The transverse-field Ising model on a gyroelongated pentagonal pyramid, at Γ = 4

With Pauli matrices on 11 sites, H = C − Γ Σ Xᵢ and C = Σ J ZᵢZⱼ over 25 bonds:
J = −1 on the path 1–2–…–10, 1–5, 1–6, 1–7, 1–11, 2–7, 2–8, 2–11, 3–8, 3–9, 3–11, 4–9, 4–10, 4–11, 5–10, 5–11, 6–10
Bound the lowest energy E₀.

Bounds are rounded outwards (lower ones down, upper ones up), and the values g(b) are rounded down before they are summed. Errors come from the printed bounds.

C is least, −25, in 2 configurations, such as all up. So −25 − 11×4 = −69 ≤ E₀ ≤ −44, the energy with every X = 1. Give each site half of its bonds' energy, of size at most ½Σ|J|. Xᵢ anticommutes with that, so E₀ ≥ −5×√(4² + 2²) − 6×√(4² + 2.5²) ≥ −50.663.

No off-diagonal element is positive, so E₀ ≥ min Hψ/ψ over configurations, for any ψ > 0 (Barta). Take ψ = r^(C/2) with r = 0.868. If flipping site i raises C by 2bᵢ, then Hψ/ψ = Σ g(bᵢ) with g(b) = −b/2 − 4×0.868ᵇ, which is at least −4.471 at b = 5, −4.271 at 4, −4.116 at 3, −4.014 at 2, −3.972 at 1, −4 at 0, −4.109 at −1, −4.31 at −2, −4.617 at −3, −5.047 at −4, −5.619 at −5. The worst configuration at each value of C:
C | configurations | down spins of the worst | Hψ/ψ
−25 | 2 | {} | 6g(5) + 5g(4) ≥ −48.181
−17 | 10 | {6} | 4g(5) + 2g(4) + 2g(3) + 2g(2) + g(−4) ≥ −47.733
−15 | 12 | {1} | 2g(5) + 3g(4) + 3g(3) + 2g(2) + g(−5) ≥ −47.75
−13 | 10 | {6,7} | 3g(5) + g(4) + 2g(3) + 2g(2) + g(1) + 2g(−2) ≥ −46.536
−11 | 30 | {1,6} | 2g(5) + 2g(4) + 2g(3) + g(2) + g(1) + g(0) + g(−2) + g(−3) ≥ −46.629
−9 | 80 | {6,8} | 2g(5) + 4g(3) + 2g(2) + g(0) + 2g(−4) ≥ −47.528
−7 | 130 | {2,6} | g(5) + g(4) + 3g(3) + 2g(2) + g(1) + g(0) + g(−4) + g(−5) ≥ −47.756
−5 | 132 | {1,3} | g(4) + 2g(3) + 4g(2) + 2g(1) + 2g(−5) ≥ −47.741
−3 | 220 | {1,6,8} | g(5) + 2g(3) + 2g(2) + 2g(1) + 2g(−2) + g(−3) + g(−4) ≥ −46.959
−1 | 290 | {1,4,6} | g(4) + 2g(3) + g(2) + g(1) + 2g(0) + g(−1) + g(−2) + g(−3) + g(−5) ≥ −47.144
1 | 320 | {4,6,8} | 3g(3) + 2g(1) + 3g(0) + 2g(−4) + g(−5) ≥ −48.005
3 | 370 | {2,4,6} | 2g(2) + 4g(1) + 2g(0) + g(−4) + 2g(−5) ≥ −48.201
5 | 262 | {1…6,8} | 4g(1) + 2g(0) + g(−1) + 2g(−2) + g(−4) + g(−5) ≥ −47.283
7 | 130 | {1,4,6,8} | 3g(1) + 2g(0) + g(−1) + 2g(−2) + g(−3) + g(−4) + g(−5) ≥ −47.928
9 | 50 | {1,2,4,6,8} | 2g(0) + 5g(−1) + 2g(−2) + g(−4) + g(−5) ≥ −47.831
So Barta's bound is E₀ ≥ −48.201.

The eigenvector certifies −46.22008 ≤ E₀ ≤ −46.22007. It has mean X ≈ 0.92, and weight ≈ 0.044 on the 2 minima of C. Optimized Barta and Rayleigh bounds, with sizes counted after symmetry, and errors from that upper end relative to the 2.22007 that it gains below −44:
  log ψ ∝ C (1 parameter): −48.190 (89%) and −46.124 (4.3%)
  a weight per bond (4 parameters): −48.093 (84%) and −46.126 (4.2%)
  + ZᵢZⱼ at distance 2 (8 parameters): −47.266 (47%) and −46.2132 (0.31%)
  + all ZᵢZⱼ (9 parameters): −46.689 (21%) and −46.2164 (0.17%)
  + any function of each bᵢ (17 parameters): −46.354 (6.0%) and −46.21956 (0.023%)
Minimizing ⟨H⟩ subject only to ⟨O†O⟩ ≥ 0 needs no enumeration. It gives −46.414 (8.7%; 30 moments) with O spanned by 1 and single Paulis, −46.414 (8.7%; 80 moments) with bond ZZ too and −46.2294 (0.42%; 596 moments, 1 s) with all bond strings.

The two simple lower bounds at other fields, each retuned:
Γ | anticommutation ≥ | r | Barta ≥ | E₀ ≤
0.25 | −25.16 | 0.49 | −25.12 | −25.07
1 | −27.34 | 0.646 | −26.55 | −26.22
3 | −41.46 | 0.827 | −38.98 | −36.74
10 | −112.84 | 0.9482 | −111.41 | −110.69